Ising model on the two-sublattice honeycomb lattice, with J₁, J₃ and J₄

The infinite two-sublattice honeycomb lattice consists of the integer points (x, y) with x − y ≡ 1 (type A) or 2 (type B) mod 3, with metric R² = x² + xy + y². Each site has a spin σ = ±1, and H = Σ J σᵢσⱼ, counting each pair once, with couplings labelled by symmetry class.

class | R² | example | pairs per site
1 | 1 | (1,0) to (0,1), A–B | 3/2
3 | 4 | (1,0) to (−1,0), A–B | 3/2
4 | 7 | (−2,0) to (0,1), A–B | 3

Bound the ground-state energy per site, E₀, for (J₁, J₃, J₄) = (3, 1, −1), (−3, −1, 1), (4, −2, −3), (−3, 1, 1) and (−4, −1, 4).

With spatial averages C = ⟨σᵢσⱼ⟩, the energy per site is E = (3/2)J₁C₁ + (3/2)J₃C₃ + 3J₄C₄. An inequality that holds in every state of a small cluster can be averaged over all the cluster's symmetry images. That makes it a linear constraint on these moments in any configuration, periodic or not. Below, a, b, c, … are the values on a cluster's sites, in order, and brackets give the classes of their pairs. Each step adds a constraint that the last optimum violates, and minimizes E again. The steps were picked from a wider search, with the final certificate known.

For (3, 1, −1), E = (9/2)C₁ + (3/2)C₃ − 3C₄. Term by term, E ≥ −9 at the moments (C₁, C₃, C₄) = (−1, −1, 1).
On the parallelogram a (−1,1), b (2,0), c (1,0), d (0,1) [bc, cd, da in class 1; ab in 4], one of a = b, b ≠ c, c ≠ d, d ≠ a must fail. Their failure rates obey (1 − C₄)/2 + 3(1 + C₁)/2 ≥ 1, or L₁ = 2 + 3C₁ − C₄ ≥ 0. It was −2 at the last optimum; now linear programming gives E ≥ −6 at (−1/3, −1, 1).
On the 4-site cluster a (1,0), b (3,1), c (0,2), d (−1,0) [da in 3; ab, bc, cd in 4], one of a = b, b = c, c = d, d ≠ a must fail. Their failure rates obey 3(1 − C₄)/2 + (1 + C₃)/2 ≥ 1, or L₂ = 2 + C₃ − 3C₄ ≥ 0. It was −2; now E ≥ −5 at (−5/9, −1, 1/3).
On a (0,2), b (−1,0), c (1,0), d (1,2) [da in 1; bc, cd in 3; ab in 4], one of a = b, b ≠ c, c ≠ d, d ≠ a must fail. Their failure rates obey (1 − C₄)/2 + 2(1 + C₃)/2 + (1 + C₁)/2 ≥ 1, or L₃ = 2 + C₁ + 2C₃ − C₄ ≥ 0. It was −8/9; now E ≥ −9/2 at (−1/2, −1/2, 1/2).
On a (1,0), b (2,0), c (−1,1), d (0,2), e (1,2) [ab, de in 1; ac, ad, cd in a further class 2, with R² = 3; be in a further class 2′, with R² = 3; ae, bd in 3; bc, ce in 4], ⟨(a+b−c+d+e)²⟩ = 5 + 4C₁ + 4C₃ − 4C₄ − 2C₂ + 2C₂′ ≥ 1, as the sum is odd, so 2 + 2C₁ + 2C₃ − 2C₄ − C₂ + C₂′ ≥ 0. On a (1,−1), b (2,0), c (0,1), d (2,1), e (0,2) [bd, ce in 1; de in 2; ab, ac, bc in 2′; be, cd in 3; ad, ae in 4], ⟨(b+c+d+e−a)²⟩ = 5 + 4C₁ + 4C₃ − 4C₄ + 2C₂ − 2C₂′ ≥ 1, so 2 + 2C₁ + 2C₃ − 2C₄ + C₂ − C₂′ ≥ 0. Adding these two cancels C₂ and C₂′ and leaves 4 + 4C₁ + 4C₃ − 4C₄ ≥ 0, or L₄ = 1 + C₁ + C₃ − C₄ ≥ 0. It was −1/2; now E ≥ −27/7 at (−3/7, 1/7, 5/7).
On a (0,−1), b (1,−1), c (−1,0), d (1,0), e (2,0), f (−1,1), g (0,1), k (0,2), add these lines, whose means follow the arrows:
  2(ab + ac + cf) + bd + de + fg + gk → 10C₁
  −2ek → −2C₃
  −2(ae + bk + ck + ef) → −8C₄
  2af − (df + dk) → 0, in class 2
  2bc − (bg + eg) → 0, in class 2′
Over 2⁸ states the least sum is −8, so L₅ = 4 + 5C₁ − C₃ − 4C₄ ≥ 0. It was −8/7; now E ≥ −11/3 at (−5/9, −1/9, 1/3).
The certificate is E + 11/3 = (2/3)L₁ + (5/3)L₄ + (1/6)L₅, in which no term is negative. From above, a search of periodic cells suggests σ = −1 only at (0,−1), (1,0), (2,0), (−1,1), (1,2), (0,4), with periods (3,−3), (3,3) (12-site cell). Per cell 14 of 18, 10 of 18 and 12 of 36 pairs are antiparallel, which matches the optimum, so E₀ = −11/3.
Relative to the ordering energy (a uniformly random configuration’s energy minus this one’s), 11/3, the gap went 145%, 64%, 36%, 23%, 5.2%, 0, and dropping one constraint reopens it to 15% (L₁), 23% (L₄) or 5.2% (L₅). For general couplings the multipliers are (5J₁ + J₃ + 12J₄)/6 on L₁, (7J₃ − J₁ − 6J₄)/6 on L₄ and (−J₁ − 2J₃ − 6J₄)/6 on L₅. Varying J₄ alone, the proof holds for −4/3 ≤ J₄ ≤ −5/6. Above −5/6 the structure is beaten by σ = +1 on type A and σ = −1 on type B, with moments (−1, −1, −1).

For (−3, −1, 1), E = −(9/2)C₁ − (3/2)C₃ + 3C₄. With L₁ to L₅, E ≥ −9 at (1, 1, −1).
On the parallelogram a (−1,1), b (0,1), c (1,0), d (2,0) [ab, bc, cd in 1; da in 4], one of a = b, b = c, c = d, d ≠ a must fail. Their failure rates obey 3(1 − C₁)/2 + (1 + C₄)/2 ≥ 1, or L₆ = 2 − 3C₁ + C₄ ≥ 0. It was −2; now E ≥ −6 at (1/3, 1, −1).
On a (0,2), b (1,2), c (1,0), d (−1,0) [ab in 1; bc, cd in 3; da in 4], one of a = b, b = c, c = d, d ≠ a must fail. Their failure rates obey (1 − C₁)/2 + 2(1 − C₃)/2 + (1 + C₄)/2 ≥ 1, or L₇ = 2 − C₁ − 2C₃ + C₄ ≥ 0. It was −4/3; now E ≥ −5 at (1/3, 1/3, −1).
On a (1,0), b (−1,0), c (0,2), d (3,1) [ab in 3; bc, cd, da in 4], one of a = b, b ≠ c, c ≠ d, d ≠ a must fail. Their failure rates obey (1 − C₃)/2 + 3(1 + C₄)/2 ≥ 1, or L₈ = 2 − C₃ + 3C₄ ≥ 0. It was −4/3; now E ≥ −9/2 at (1/2, 1/2, −1/2).
On a (1,0), b (2,0), c (−1,1), d (0,2), e (1,2) [ab, de in 1; ac, ad, cd in 2; be in 2′; ae, bd in 3; bc, ce in 4], ⟨(b+c+e−a−d)²⟩ = 5 − 4C₁ − 4C₃ + 4C₄ − 2C₂ + 2C₂′ ≥ 1, so 2 − 2C₁ − 2C₃ + 2C₄ − C₂ + C₂′ ≥ 0. On a (1,−1), b (2,0), c (0,1), d (2,1), e (0,2) [bd, ce in 1; de in 2; ab, ac, bc in 2′; be, cd in 3; ad, ae in 4], ⟨(a−b−c+d+e)²⟩ = 5 − 4C₁ − 4C₃ + 4C₄ + 2C₂ − 2C₂′ ≥ 1, so 2 − 2C₁ − 2C₃ + 2C₄ + C₂ − C₂′ ≥ 0. Adding these two cancels C₂ and C₂′ and leaves 4 − 4C₁ − 4C₃ + 4C₄ ≥ 0, or L₉ = 1 − C₁ − C₃ + C₄ ≥ 0. It was −1/2; now E ≥ −27/7 at (3/7, −1/7, −5/7).
On the sites of L₅, add:
  −(bd + de + fg + gk) − 2(ab + ac + cf) → −10C₁
  2ek → 2C₃
  2(ae + bk + ck + ef) → 8C₄
  2af − (df + dk) → 0, in class 2
  2bc − (bg + eg) → 0, in class 2′
Over 2⁸ states the least sum is −8, so L₁₀ = 4 − 5C₁ + C₃ + 4C₄ ≥ 0. It was −8/7; now E ≥ −11/3 at (5/9, 1/9, −1/3).
The certificate is E + 11/3 = (2/3)L₆ + (5/3)L₉ + (1/6)L₁₀. Take σ = −1 only where x + y ≡ 0, 1, 2 mod 6 (12-site cell). Per cell 4 of 18, 8 of 18 and 24 of 36 pairs are antiparallel, which matches the optimum, so E₀ = −11/3.
Relative to the ordering energy, 11/3, the gap went 145%, 64%, 36%, 23%, 5.2%, 0, and dropping one constraint reopens it to 15% (L₆), 23% (L₉) or 5.2% (L₁₀). As C₄ = −1/3 − (2/3)L₆ + (1/3)L₉ + (1/3)L₁₀, any configuration within ε of E₀ has −1/3 − ε ≤ C₄ ≤ −1/3 + 2ε.

For (4, −2, −3), E = 6C₁ − 3C₃ − 9C₄. With L₁ to L₁₀, E ≥ −54/5 at (1/5, 1, 1).
On a (1,0), b (0,−2), c (−1,1), d (2,0) [da in 1; ab, bc, cd in 4], one of a = b, b = c, c = d, d ≠ a must fail. Their failure rates obey 3(1 − C₄)/2 + (1 + C₁)/2 ≥ 1, or L₁₁ = 2 + C₁ − 3C₄ ≥ 0. It was −4/5; now E ≥ −102/11 at (−1/11, 1, 7/11).
On a (0,2), b (2,0), c (1,3), d (0,1) [da in 1; ab in 3; bc, cd in 4], one of a = b, b = c, c = d, d ≠ a must fail. Their failure rates obey (1 − C₃)/2 + 2(1 − C₄)/2 + (1 + C₁)/2 ≥ 1, or L₁₂ = 2 + C₁ − C₃ − 2C₄ ≥ 0. It was −4/11; now E ≥ −42/5 at (−1/5, 3/5, 3/5).
On a (1,−1), b (1,0), c (2,0), d (−1,1), e (0,1), f (0,2) [ab, bc, be, de, ef in 1; bd, bf, df in 2; ac, ae, ce in 2′; ad, cf in 3; af, cd in 4], ⟨(2a+b+2c−2d−e−2f)²⟩ = 18 + 14C₁ − 16C₃ − 16C₄, so L₁₃ = 9 + 7C₁ − 8C₃ − 8C₄ ≥ 0. It was −2; now E ≥ −194/25 at (−7/25, 23/75, 43/75).
On a (1,−1), b (1,0), c (2,0), d (−1,1), e (0,1), f (0,2), add:
  ab + bc + de + ef → 4C₁
  −2(ad + cf) → −4C₃
  −2(af + cd) → −4C₄
  2df − (bd + bf) → 0, in class 2
  2ac − (ae + ce) → 0, in class 2′
Over 2⁶ states the least sum is −4, so L₁₄ = 1 + C₁ − C₃ − C₄ ≥ 0. It was −4/25; now E ≥ −22/3 at (−1/3, 1/9, 5/9).
The certificate is E + 22/3 = (1/3)L₅ + (5/3)L₁₁ + (8/3)L₁₄. Take σ = −1 only where x − y ≡ 1, 5 mod 9 (6-site cell). Per cell 6 of 9, 4 of 9 and 4 of 18 pairs are antiparallel, which matches the optimum, so E₀ = −22/3.
Relative to the ordering energy, 22/3, the gap went 47%, 26%, 15%, 5.8%, 0, and dropping one constraint reopens it to 2.3% (L₅), 7.0% (L₁₁) or 5.8% (L₁₄). For general couplings the multipliers are (3J₁ + 2J₃ + 2J₄)/6 on L₅, (J₃ − 3J₁ − 8J₄)/6 on L₁₁ and (−3J₁ − 11J₃ − 2J₄)/6 on L₁₄. Varying J₄ alone, the proof holds for −4 ≤ J₄ ≤ −7/4. Below −4 the structure is beaten by σ = +1 everywhere, with moments (1, 1, 1). Above −7/4 it is beaten by σ = −1 only where 4x − y ≡ 1, 2, 4, 8, 10, 11, 17, 19 mod 24 (16-site cell), with moments (−1/2, 1/6, 1/3).

For (−3, 1, 1), E = −(9/2)C₁ + (3/2)C₃ + 3C₄. With L₁ to L₁₄, E ≥ −30/7 at (5/7, −1, 1/7).
On a (1,0), b (2,0), c (0,2), d (−1,0) [ab in 1; bc, da in 3; cd in 4], one of a = b, b ≠ c, c ≠ d, d ≠ a must fail. Their failure rates obey (1 − C₁)/2 + 2(1 + C₃)/2 + (1 + C₄)/2 ≥ 1, or L₁₅ = 2 − C₁ + 2C₃ + C₄ ≥ 0. It was −4/7; now E ≥ −4 at (2/3, −2/3, 0).
On the sites of L₁₄, add:
  −(ab + bc + de + ef) → −4C₁
  2(ad + cf) → 4C₃
  2(af + cd) → 4C₄
  2df − (bd + bf) → 0, in class 2
  2ac − (ae + ce) → 0, in class 2′
Over 2⁶ states the least sum is −4, so L₁₆ = 1 − C₁ + C₃ + C₄ ≥ 0. It was −1/3; now E ≥ −18/5 at (3/5, −1/5, −1/5).
On (1,0), (2,0), (0,1) [ab, ac in 1; bc in 2′], (b+c−a)² ≥ 1 gives 1 − 2C₁ + C₂′ ≥ 0. On (1,−3), (−2,0), (1,0) [all pairs in a further class 5, with R² = 9], (a+b+c)² ≥ 1 gives 1 + 3C₅ ≥ 0. On a (1,0), b (2,0), c (0,1), d (1,2), e (1,3) [ab, ac, de in 1; bc, bd, cd in 2′; ad in 3; be, ce in 4; ae in 5], ⟨(b+c+e−a−d)²⟩ = 5 − 6C₁ + 2C₃ + 4C₄ − 2C₂′ − 2C₅ ≥ 1, so 2 − 3C₁ + C₃ + 2C₄ − C₂′ − C₅ ≥ 0. Adding these three with weights 3, 1 and 3 cancels C₂′ and C₅ and leaves L₁₇ = 10 − 15C₁ + 3C₃ + 6C₄ ≥ 0. It was −4/5; now E ≥ −7/2 at (1/2, −1/6, −1/3).
The certificate is E + 7/2 = (3/8)L₁₀ + (3/4)L₁₆ + (1/8)L₁₇. Take σ = −1 only where 4x − y ≡ 1, 2, 5, 7, 10, 11, 16, 20 mod 24 (16-site cell). Per cell 6 of 24, 14 of 24 and 32 of 48 pairs are antiparallel, which matches the optimum, so E₀ = −7/2.
Relative to the ordering energy, 7/2, the gap went 22%, 14%, 2.9%, 0, and dropping one constraint reopens it to 4.8% (L₁₀), 7.9% (L₁₆) or 2.9% (L₁₇). The simpler choice of σ = −1 only where x + y ≡ 0, 1, 2 mod 6 (12-site cell) has moments (5/9, 1/9, −1/3), so the certificate's nonzero term is L₁₆ = 2/9, and it lies (3/4)·(2/9) = 1/6 above the lower bound.

For (−4, −1, 4), E = −6C₁ − (3/2)C₃ + 12C₄. With L₁ to L₁₇, E ≥ −327/34 at (5/17, 1/17, −11/17).
On a (1,0), b (2,0), c (−1,1), d (0,−2) [ab in 1; bc, cd, da in 4], one of a = b, b ≠ c, c ≠ d, d ≠ a must fail. Their failure rates obey (1 − C₁)/2 + 3(1 + C₄)/2 ≥ 1, or L₁₈ = 2 − C₁ + 3C₄ ≥ 0. It was −4/17; now E ≥ −231/26 at (5/13, 1/13, −7/13).
On a (4,−3), b (2,−2), c (3,−2), d (0,−1), e (1,−1), f (3,−1), g (−2,0), k (−1,0), l (2,0), m (−1,1), o (0,1), p (2,1), r (0,2), s (1,2), t (1,3), add:
  −2(be + de + fl + lp + mo + or) → −12C₁
  −(bl + do + ef + em + lr + op) → −6C₃
  2(bk + bo + cd + cp + dl + ep + er + fo + fs + kr + lm + ms) + ae + al + eg + go + lt + ot → 30C₄
  2(bf + dm + pr) − (ab + af + dg + gm + pt + rt) → 0, in class 2
Over 2¹⁵ states the least sum is −20, so L₁₉ = 10 − 6C₁ − 3C₃ + 15C₄ ≥ 0. It was −8/13; now E ≥ −17/2 at (1/3, −1/9, −5/9).
The certificate is E + 17/2 = (3/8)L₁₀ + (3/8)L₁₈ + (5/8)L₁₉. Take σ = −1 only where x − y ≡ 1, 2, 4 mod 9 (6-site cell). Per cell 3 of 9, 5 of 9 and 14 of 18 pairs are antiparallel, which matches the optimum, so E₀ = −17/2.
Relative to the ordering energy, 17/2, the gap went 13%, 4.5%, 0, and dropping one constraint reopens it to 1.1% (L₁₀) or 4.5% (L₁₉). Dropping just L₁₈ costs nothing. For general couplings the multipliers are (J₃ − 3J₁ − 2J₄)/8 on L₁₀, (9J₁ + 17J₃ + 14J₄)/8 on L₁₈ and (−3J₁ − 11J₃ − 2J₄)/24 on L₁₉. Varying J₄ alone, the proof holds for 53/14 ≤ J₄ ≤ 11/2.

The searches whose results were kept took 1 s.